Choosing moments to bound the energy of a ring of 15 sites in the Hubbard model

The 15 sites have one orbital each, and the 15 bonds are 1–2–…–15 and 1–15. The Hamiltonian is H = −t Σ hᵢⱼ + U Σ nᵢ↑nᵢ↓, where hᵢⱼ = Σσ (c†ᵢσ cⱼσ + h.c.) hops along a bond. Here t = 1 and U = 6, so energies are in units of t.

E₀ is the lowest energy of this finite lattice model with 16 electrons. Which of 10 families of constraints raise a lower bound on it most cheaply?

Bounds are rounded outwards (lower ones down, upper ones up), and in the table of candidates, shares between 1.5% and 2% are rounded down. Unless stated otherwise, gaps and percentages come from the printed numbers.

The one-electron levels are −2, −1.8271 (twice), −1.3383 (twice), −0.6180 (twice), 0.2091 (twice), 1 (twice), 1.6180 (twice) and 1.9563 (twice), so 16 free electrons leave an open shell, with two in the two orbitals at 0.2091, at a total of −18.72. With the interaction, the best determinant found, which breaks spin symmetry with |n↑ − n↓| up to 0.89, gives E₀ ≤ 0.277, and a matrix-product state of bond dimension 200 gives E₀ ≤ −1.765. Their difference, 2.042, serves as the correlation energy.

A ground state makes the matrix ⟨A†B⟩ positive semidefinite for A, B in any list of operators, and has ⟨A†(Σnᵢ − 16)⟩ = 0, so the least ⟨H⟩ under these conditions is a lower bound. The first list has 1, cᵢσ, nᵢ, nᵢ↑nᵢ↓, cᵢ↑cᵢ↓, the spins Sᵢ and their adjoints. Averaging over spin rotations and the 30 permutations of the sites that preserve H leaves 44 unknown moments, and the bound is −12.716. No state has the optimal moments found. They make site 1 empty, single and double with probabilities p₀ = 0.000, p₁ = 0.933 and p₂ = 0.067, for which Cauchy–Schwarz limits √(⟨h₁₂⟩² + ⟨h₁,₁₅⟩²) to √(8p₁)(√p₀ + √p₂) = 0.71, yet they have √(1.248² + 1.248²) = 1.76.

At site 1 the equations of motion are
  [c₁↑, H] = −c₂↑ − c₁₅↑ + 6n₁↓c₁↑,
  [n₁↓c₁↑, H] = 6n₁↓c₁↑ − (n₁↓c₂↑ − S⁻₁c₂↓ + c†₂↓c₁↑c₁↓) − (n₁↓c₁₅↑ − S⁻₁c₁₅↓ + c†₁₅↓c₁↑c₁↓).
They suggest some of these 10 candidates, each taken together with adjoints, spin-rotated images and i ↔ j:
- Hubbard operators: nᵢ↓cᵢ↑ on the 15 sites
- bond hops: c†ᵢσ cⱼσ′ on the 15 bonds
- bond pairs: cᵢσ cⱼσ′ on the 15 bonds
- spin-dressed electrons: Sᶻᵢcⱼ↑ + S⁻ᵢcⱼ↓ on the 15 bonds
- charge-dressed electrons: nᵢcⱼ↑ on the 15 bonds
- pair-dressed holes: c†ⱼ↓cᵢ↑cᵢ↓ on the 15 bonds
- spin-3/2 operators: S⁺ᵢcⱼ↓ on the 15 bonds
- exchange operators: Sᵢ·Sⱼ on the 15 bonds
- distant spin dressings: Sᶻᵢcₖ↑ + S⁻ᵢcₖ↓ on the 15 pairs i, k two bonds apart
- three-site density matrices: ρ ⪰ 0 on the 15 connected triples

Each round tries every candidate left. The table gives the share of the remaining gap that it closes, and in brackets the moments that it adds. Of those that close at least 2% and a third of the round's largest share, the best per added moment is kept. A row ends when its family is kept. We stop after six rounds. Figures for sets whose bounds aren't printed use unrounded values.

candidate | round 1 | round 2 | round 3 | round 4 | round 5 | round 6
Hubbard operators | 80% (14)
bond hops | 75% (49) | 0% (48) | 1.7% (42) | 0% (42) | 0.4% (41) | 1% (41)
bond pairs | 49% (22) | 0% (21) | 9% (18) | 1.7% (18) | 0.3% (18) | 0% (18)
spin-dressed electrons | 0% (36) | 38% (47) | 28% (40)
charge-dressed electrons | 55% (36) | 9% (47) | 5% (40) | 4% (64) | 4% (88) | 13% (112)
pair-dressed holes | 47% (35) | 0.3% (47) | 11% (40) | 6% (64) | 9% (87)
spin-3/2 operators | 0% (25) | 0% (23) | 6% (18) | 0% (18) | 0% (16) | 0% (16)
exchange operators | 0% (21) | 0% (21) | 0% (18) | 0% (18) | 0% (18) | 0% (18)
distant spin dressings | 0% (36) | 24% (47) | 17% (45) | 10% (70)
three-site density matrices | 84% (46) | 45% (42)

round | added | moments | largest block | seconds for the kept set | E₀ ≥ | gap/correlation energy
1 | Hubbard operators | 58 | 16 | 0.06 | −3.919 | 105%
2 | three-site density matrices | 100 | 16 | 0.1 | −2.957 | 58%
3 | spin-dressed electrons | 140 | 31 | 0.2 | −2.625 | 42%
4 | distant spin dressings | 210 | 46 | 0.3 | −2.543 | 38%
5 | pair-dressed holes | 297 | 61 | 0.7 | −2.474 | 35%
6 | charge-dressed electrons | 409 | 76 | 1.8 | −2.385 | 30%

The spin-dressed electrons work together with the Hubbard operators: they raise the bound by under 0.001 in round 1, but by 0.820 in round 2. Once the Hubbard operators are in, the gain from three-site density matrices falls from 9.228 to 0.962. Leaving one family out of the final set multiplies its gap by 1.50 (Hubbard operators), 1.18 (three-site density matrices), 1.37 (spin-dressed electrons), 1.13 (distant spin dressings), 1.20 (pair-dressed holes) and 1.14 (charge-dressed electrons).

Here are some uncertified moments of the optima found, beside the symmetry-averaged trial state's. Spin correlations are left out where the energy needn't fix them yet.

moment | round 1 | round 2 | round 6 | trial state
⟨n₁↑n₁↓⟩ | 0.112 | 0.125 | 0.120 | 0.119
⟨h₁₂⟩ | 0.935 | 0.945 | 0.879 | 0.832
⟨S₁·S₂⟩ | – | −0.347 | −0.350 | −0.332

With the multipliers checked in interval arithmetic, the families kept give −2.385 ≤ E₀ ≤ −1.765. For other values of U, here is the bracket with the first list and Hubbard operators, and the share of it that one more family closes.

U | −8 | −2 | 1 | 2 | 4 | 8 | 16
E₀ ≤ | −68.903 | −28.514 | −14.730 | −11.258 | −5.801 | 1.497 | 11.662
E₀ ≥ | −70.319 | −29.425 | −15.244 | −12.309 | −7.620 | −0.781 | 9.405
bond hops | 0% | 0% | 0% | 0% | 0% | 0% | 0%
bond pairs | 0% | 0% | 0% | 0% | 0% | 0% | 0%
spin-dressed electrons | 11% | 13% | 42% | 42% | 39% | 38% | 40%
charge-dressed electrons | 19% | 13% | 6% | 8% | 9% | 12% | 28%
pair-dressed holes | 12% | 6% | 1% | 1% | 1% | 0.3% | 0.2%
spin-3/2 operators | 0% | 0% | 0% | 0% | 0% | 0% | 0%
exchange operators | 0% | 0% | 0% | 0% | 0% | 0% | 0%
distant spin dressings | 3% | 19% | 32% | 28% | 26% | 23% | 21%
three-site density matrices | 35% | 7% | 6% | 13% | 30% | 56% | 77%